Bounds on the charge gap of an acyclic C₁₃H₁₅ radical in the Hubbard model

The molecule is C₁₃H₁₅, with the SMILES [CH2]C=CC(=CC=C)C(=C)C=CC=C. Its 13 carbons, numbered in that order, have one π orbital each, and the 12 bonds are 1–2–…–7, 8–9, 10–11–12–13, 4–8 and 8–10. The Hamiltonian is H = −t Σ hᵢⱼ + U Σ nᵢ↑nᵢ↓, where hᵢⱼ = Σσ (c†ᵢσ cⱼσ + h.c.) hops along a bond. Here t = 1 and U = 6, so energies are in units of t.

E(N) is the lowest energy of this finite lattice model with N π electrons and any spin. We bound Δ = E(14) + E(12) − 2E(13), the model's ionization energy less its electron affinity.

Bounds are rounded outwards (lower ones down, upper ones up). Differences and percentages come from the printed numbers.

The Hückel levels are ±2.180, ±1.696, ±1.414, ±1.302, ±0.713, ±0.412 and 0, so 13 free electrons leave an open shell, with one in the orbital at 0. Atom by atom, the frontier orbital is (0.50, 0, −0.50, 0, 0.50, 0, −0.50, 0, 0, 0, 0, 0, 0) at 0. The graph is bipartite, so particle–hole symmetry gives E(14) = E(12) + 6.

energy | N = 12 | N = 13 | N = 14 | second difference
free electrons | −15.434 | −15.434 | −15.434 | 0.000
least interaction energy | 0 | 0 | 6 | 6
best determinant found (upper bounds) | −4.843 | −3.880 | 1.157 | 4.074
matrix-product state (upper bounds) | −6.560 | −5.109 | −0.560 | 3.098

To prove Δ > 0, lower bounds on E(12) and E(14) must add up to more than 2×(−5.109) = −10.218. For each N we minimize ⟨H⟩ over moments for which ⟨A†B⟩ is a positive semidefinite matrix and ⟨A†(Σnᵢ − N)⟩ = 0, averaging over the symmetry (1↔7, 2↔6, 3↔5), and verify the dual solution in interval arithmetic. For N = 13 every multiplet has a member with total Sᶻ = ½, so that is fixed too. Rung 0 draws A and B from 1, cᵢσ, nᵢ, nᵢ↑nᵢ↓, cᵢ↑cᵢ↓ and the spins Sᵢ, and each later rung adds a family, all together with adjoints, spin-rotated images and i ↔ j.

rung | added | most moments | seconds | E(12) ≥ | E(13) ≥ | E(14) ≥ | Δ ≥ | Δ ≤
0 | – | 425 | 0.7 | −15.434 | −15.434 | −9.434 | −14.650 | 23.748
1 | nᵢ↓cᵢ↑ on the 13 atoms | 575 | 0.7 | −8.232 | −6.241 | −2.232 | −0.246 | 5.362
2 | Sᶻᵢcⱼ↑ + S⁻ᵢcⱼ↓ on the 12 bonds | 1074 | 2.9 | −7.447 | −5.599 | −1.447 | 1.324 | 4.078
3 | Sᶻᵢcₖ↑ + S⁻ᵢcₖ↓ on the 13 pairs i, k two bonds apart | 1942 | 12 | −7.177 | −5.338 | −1.177 | 1.864 | 3.556
4 | three-site density matrices, ρ ⪰ 0 on the 13 connected triples | 2587 | 31 | −6.911 | −5.320 | −0.911 | 2.396 | 3.520
5 | nᵢcⱼ↑ on the 12 bonds | 3481 | 78 | −6.883 | −5.287 | −0.883 | 2.452 | 3.454
6 | c†ᵢσ cⱼσ′ and cᵢσ cⱼσ′ on the 12 bonds | 4043 | 88 | −6.881 | −5.283 | −0.881 | 2.456 | 3.446
7 | Sᵢ×Sⱼ on the 12 bonds | 4293 | 101 | −6.879 | −5.260 | −0.879 | 2.460 | 3.400

Rung 2 is the first to prove Δ > 0. By the last, 13 electrons are favoured over both 12 and 14 for every chemical potential between −5.109 + 6.879 = 1.770 and −0.879 + 5.109 = 4.230. Rung 3 shows that the determinants' 4.074 is too high. The last brackets on the three energies are 0.319, 0.151 and 0.319 wide, which makes that on Δ 0.940 wide, or 30% of the trial states' |Δ|.

Rung 4 gives these bounds when it is told less about the sector.

rung 4 with | E(12) ≥ | E(13) ≥ | E(14) ≥ | Δ ≥ | Δ ≤
no condition on Sᶻ | −6.911 | −5.342 | −0.911 | 2.396 | 3.564
only ⟨Σnᵢ⟩ = N | −6.911 | −5.342 | −0.911 | 2.396 | 3.564

These are some of the last rung's uncertified moments, with the symmetry-averaged trial states' in brackets.

moment | N = 12 | N = 13 | N = 14
⟨n₁⟩ | 0.966 (0.941) | 1.000 (1.000) | 1.034 (1.059)
⟨n₂⟩ | 0.944 (0.912) | 1.000 (1.000) | 1.056 (1.088)
⟨n₃⟩ | 0.898 (0.825) | 1.000 (1.000) | 1.102 (1.175)
⟨n₄⟩ | 0.839 (0.794) | 1.000 (1.000) | 1.161 (1.206)
⟨n₈⟩ | 0.871 (0.928) | 1.000 (1.000) | 1.129 (1.071)
⟨n₉⟩ | 0.935 (0.960) | 1.000 (1.000) | 1.065 (1.040)
⟨n₁₀⟩ | 0.906 (0.980) | 1.000 (1.000) | 1.094 (1.020)
Σ⟨nᵢ↑nᵢ↓⟩ | 0.600 (0.604) | 0.718 (0.705) | 1.601 (1.604)

For other values of U rung 4 gives:

U | E(12) | E(13) | E(14) | Δ ≥ | trial Δ | Δ ≤
1 | [−12.923, −12.894] | [−12.559, −12.525] | [−11.923, −11.894] | 0.204 | 0.262 | 0.330
2 | [−10.994, −10.876] | [−10.283, −10.176] | [−8.994, −8.876] | 0.364 | 0.600 | 0.814
4 | [−8.442, −8.141] | [−7.174, −6.962] | [−4.442, −4.141] | 1.040 | 1.642 | 2.066
8 | [−5.929, −5.595] | [−4.163, −3.986] | [2.071, 2.405] | 4.114 | 4.782 | 5.136
16 | [−4.155, −3.950] | [−2.160, −2.078] | [11.845, 12.048] | 11.846 | 12.254 | 12.418